Weighted Anderson clusters for the spin-(3/2, ½, ½) Heisenberg double sawtooth chain

Each cell n ∈ ℤ has spins aₙ, bₙ and cₙ of lengths 3/2, ½ and ½ (ħ = 1), and

H = Σₙ [aₙ·bₙ + aₙ·cₙ + bₙ·aₙ₊₁ + cₙ·aₙ₊₁ + aₙ·aₙ₊₁].

Bound the ground-state energy per cell, e, by sharing each coupling among its copies in a finite cluster, equally and then optimally.

Gaps come from the printed, rounded bounds.

If the translates of K add up to H, then e is at least K's lowest level. All bounds are verified and rounded outwards. On the consecutive sites a₁, b₁, c₁, a₂ (written a₁…a₂), equal shares give

K = a₁·b₁ + a₁·c₁ + b₁·a₂ + c₁·a₂ + a₁·a₂.

For total spin 0, with a₁ + b₁ of length 1 or 2, the matrix is [[−35/8, −√15/8], [−√15/8, −33/8]]. The sectors of K begin at −4.75 for total spin 0 (2 multiplets), −3.75 for 1 (4), −1.75 for 2 (4), 1.25 for 3 (3) and 5.25 for 4 (1). So e ≥ −4.75.

On a₁…b₂, equal shares give

K = (1/2) (a₁·b₁ + a₂·b₂) + a₁·c₁ + b₁·a₂ + c₁·a₂ + a₁·a₂.

The sectors of K begin at −(15 + 2√6)/4 ≈ −4.975 for total spin ½ (6 multiplets), −4.423 for 3/2 (8), −2.164 for 5/2 (7), 1.054 for 7/2 (4) and 5.25 for 9/2 (1). So e ≥ −4.975.

The lowest multiplet has ⟨a₁·b₁⟩ = 0.36 and ⟨a₂·b₂⟩ = −0.86. To first order, moving part of a positive coupling to a copy with a higher mean raises the level. Optimizing and rounding gives

K = 0.875 a₁·b₁ + 0.125 a₂·b₂ + a₁·c₁ + b₁·a₂ + c₁·a₂ + a₁·a₂.

The sectors of K begin at −(15 + √15)/4 ≈ −4.7182 for total spin ½, −3.898 for 3/2, −1.838 for 5/2, 1.209 for 7/2 and 5.25 for 9/2. So e ≥ −4.719.

Matrix-product states of bond dimension χ give e ≤ −3.328 (χ = 2), −3.577 (χ = 4), −3.682 (χ = 8), −3.722 (χ = 16), −3.729 (χ = 32) and −3.731 (χ = 48). For 10 of the 18 clusters tried, picked by their results, the table has the lower bound with equal shares, that level's total spin, and the bound with optimized shares. A gap is the distance to −3.731 as a fraction of |e| ≈ 3.731.

cluster | spins | states | equal shares | total spin | gap | optimized | gap | time
a₁…a₂ | 4 | 64 | −4.75 | 0 | 27% | −4.75 | 27% | 0.01 s
a₁…b₂ | 5 | 128 | −4.975 | ½ | 33% | −4.719 | 26% | 0.02 s
a₁…c₂ | 6 | 256 | −5.112 | 2 | 37% | −4.652 | 25% | 0.04 s
b₁…b₃ | 7 | 512 | −5.381 | ½ | 44% | −4.648 | 25% | 0.07 s
c₁…c₃ | 7 | 512 | −5.381 | ½ | 44% | −4.648 | 25% | 0.08 s
a₁…a₃ | 7 | 1024 | −4.00001 | degenerate | 7.2% | −3.984 | 6.8% | 0.1 s
a₁…b₃ | 8 | 2048 | −4.341 | 1 | 16% | −3.984 | 6.8% | 0.4 s
a₁…c₃ | 9 | 4096 | −4.546 | ½ | 22% | −3.984 | 6.8% | 0.7 s
a₁…a₄ | 10 | 16384 | −3.983 | 1 | 6.8% | −3.887 | 4.2% | 2 s
b₁…c₄ | 11 | 16384 | −4.694 | 3/2 | 26% | −3.984 | 6.8% | 9 s

So −3.887 ≤ e ≤ −3.731. The lower bound comes from the row a₁…a₄, by a separate certificate that is not printed. The cluster b₁…b₃, which cuts a₁·b₁, a₁·c₁, a₁·a₂ on the left and a₃·c₃, b₃·a₄, a₃·a₄ on the right, leaves an optimized gap of 0.917, which is 3.6 times the 0.253 of a₁…a₃, which cuts b₀·a₁, c₀·a₁, a₀·a₁ on the left and a₃·b₃, a₃·c₃, a₃·a₄ on the right.

On a₁…a₄, the rounded shares below, listed from left to right, prove e ≥ −3.888. This cluster's −3.887 in the table above uses the shares before rounding. At the optimum, some state of the lowest level gives all copies of a term one mean. The means are uncertified.

term | copies' means at equal shares | new shares | common mean at the optimum | trial state
aₙ·bₙ | −0.50, −0.44, −0.44 | 0.18, 0.51, 0.31 | −0.501 | −0.510
aₙ·cₙ | −0.50, −0.44, −0.44 | 0.18, 0.51, 0.31 | −0.502 | −0.509
bₙ·aₙ₊₁ | −0.44, −0.44, −0.50 | 0.31, 0.51, 0.18 | −0.502 | −0.509
cₙ·aₙ₊₁ | −0.44, −0.44, −0.50 | 0.31, 0.51, 0.18 | −0.501 | −0.510
aₙ·aₙ₊₁ | −2.43, −1.56, −2.43 | 0.25, 0.5, 0.25 | −1.880 | −1.695

Periodic rings have the uncertified energies per cell −3.6689 for 3 cells (above [−3.887, −3.731]) and −3.7821 for 4 (inside).

With coupling J on aₙ·aₙ₊₁, the cluster a₁…b₂ has these rounded best shares. The upper bounds use χ ≤ 16.

J | equal-share bound | shares of aₙ·bₙ | e ≥ | e ≤
0.25 | −3.604 | 1, 0 | −3.4375 | −3.387
0.5 | −3.776 | 1, 0 | −3.375 | −3.189
1.5 | −6.456 | 1, 0 | −6.125 | −4.765
2 | −8.069 | 1, 0 | −7.5 | −6.004